Relaxation rate of a facilitated spin chain

In equilibrium the sites of an infinite chain independently hold 0 or 1, with probabilities 1/5 and 4/5. Site i is redrawn at rate 1 if all of {i + 1, i + 2, i + 3} are 1, and is frozen otherwise. Bound the generator's gap Δ.

All bounds are rounded outwards (lower ones down, upper ones up). The percentage width comes from the printed bounds, as does the percentage after “at least”, which is rounded down.

Minus the generator is H = Σhᵢ, where hᵢ = g(1 − average over site i), and the rate g depends on the context, which is written with a dot for that site. A site with 111 on its right is always mobile, so that string can spread to free any site, and only constants are invariant.

On 2 free sites (in parentheses) between fixed ones, the nonzero blocks of H are
(00,01,10,11)111: [[4,−4,0,0], [−1,5,0,−4], [0,0,4,−4], [0,−1,−1,2]]/5, characteristic polynomial x(x − 1)(5x² − 10x + 4), eigenvalues 0, (5 − √5)/5, 1, (5 + √5)/5
(01,11)110: [[4,−4], [−1,1]]/5, eigenvalues 0, 1

On 3 free sites, the nonzero blocks of H are
(000,001,010,011,100,101,110,111)111: [[4,−4,0,0,0,0,0,0], [−1,5,0,−4,0,0,0,0], [0,0,4,−4,0,0,0,0], [0,−1,−1,6,0,0,0,−4], [0,0,0,0,4,−4,0,0], [0,0,0,0,−1,5,0,−4], [0,0,0,0,0,0,4,−4], [0,0,0,−1,0,−1,−1,3]]/5, characteristic polynomial x(x − 1)(5x² − 10x + 4)(125x⁴ − 500x³ + 675x² − 360x + 64), eigenvalues 0, 0.376, (5 − √5)/5, 0.641, 1, …
(001,011,101,111)110: [[4,−4,0,0], [−1,5,0,−4], [0,0,4,−4], [0,−1,−1,2]]/5, characteristic polynomial x(x − 1)(5x² − 10x + 4), eigenvalues 0, (5 − √5)/5, 1, (5 + √5)/5
(011,111)100 (and 1 more with this spectrum): [[4,−4], [−1,1]]/5, eigenvalues 0, 1

Upper bounds. A test function Σₓe^(ikx)uₓ gives Δ ≤ f/S, its Dirichlet form over its variance, per site. Below, [w] is 1 where the string w occurs and 0 elsewhere. For u = [000000] at k = 0, f sums probability × rate × |change|² over one direction of each move that contributes: 00000(1→0)111 256/1953125 × 1/5 × 1. S is the Fourier sum of the covariances at all distances, and both come from unrounded values. The best few distinct bounds from each length of string, with k the best multiple of π/2 or π/3 for each u:
u | mean | covariance at distance 0, 1, … | k | S | f | Δ ≤
[0] | 1/5 | 4/25 | 0 | 4/25 | 256/3125 | 64/125
[00] | 1/25 | 24/625, 4/625 | 0 | 32/625 | 256/15625 | 8/25
[10] | 4/25 | 84/625, −16/625 | π | 116/625 | 0.065536 | 256/725
[000] | 1/125 | 124/15625, 24/15625, 4/15625 | 0 | 36/3125 | 256/78125 | 64/225
[010] | 4/125 | 484/15625, −16/15625, 64/15625 | π | 644/15625 | 1024/78125 | 256/805
[0000] | 1/625 | 0.00160, 0.000317, 24/390625, 4/390625 | 0 | 928/390625 | 256/390625 | 8/29
[00000] | 1/3125 | 0.000320, 0.0000639, 0.0000127, 2.46×10⁻⁶, … | 0 | 0.000479 | 0.000131 | 0.274
[000000] | 1/15625 | 0.0000640, 0.0000128, 2.56×10⁻⁶, 5.08×10⁻⁷, … | 0 | 23424/244140625 | 256/9765625 | 50/183
Optimizing u on 2, 3, 7, 9 sites (2, 4, 64, 256 parameters, 0.3 s) gives Δ ≤ 0.313, 0.243, 0.138, 0.118.

Lower bounds. Let εₘ be the least nonzero level of m consecutive terms with the worst fixed boundary. Terms more than 3 apart commute, so their products are ≥ 0, and ‖h‖ ≤ 1. Squaring the block and adding its translates, as Knabe did, then gives Δ ≥ (mεₘ − 3²)/(m − 3), which no length below makes positive. More flexibly, a semidefinite program makes Σᵢⱼhᵢhⱼ/(m − |i − j|) − γΣhᵢ/m + Y⊗1 − 1⊗Y ≥ 0 on the block, where Y acts on the excited states of m − 1 terms, within each class of strings that they connect. Over all translates Y cancels and only distant products are missing, so H² ≥ γH and Δ ≥ γ.
m | largest matrix | εₘ ≥ | that boundary | unknowns in Y | γ | seconds
4 | 16 | 0.2724 | …111 | 36 | fails (≈ −0.26) | 0.03
5 | 32 | 0.2132 | …111 | 164 | fails (≈ −0.11) | 0.06
6 | 64 | 0.1793 | …111 | 703 | fails (≈ −0.016) | 0.5
7 | 128 | 0.1567 | …111 | 2919 | 0.0228 | 11
8 | 256 | 0.1405 | …111 | – | not run | 0.07
9 | 512 | 0.1284 | …111 | – | not run | 0.3

What mattered at m = 7. Each version of that inequality is limited by a worst block state (uncertified), whose products at distance 0, 1, … add up to about the best γ, in units of its energy. With Y = 0 it has 24, 6, 16, 28, 8, 9, 9% of its energy on successive terms, whereas Y forces equal shares.
version | products by distance | γ
Y = 0 | 1.000, −0.184, −0.420, −0.632, 0.041, 0.022, 0.006 | none
no products beyond distance 3 | 1.000, −0.150, −0.449, −0.592 | none
full | 1.0000, −0.2206, −0.3710, −0.4587, 0.0414, 0.0224, 0.0093 | 0.0228

So 0.0228 ≤ Δ ≤ 0.118, a width of 81% of the upper bound. The level ε₉ exceeds Δ by at least 8.8%.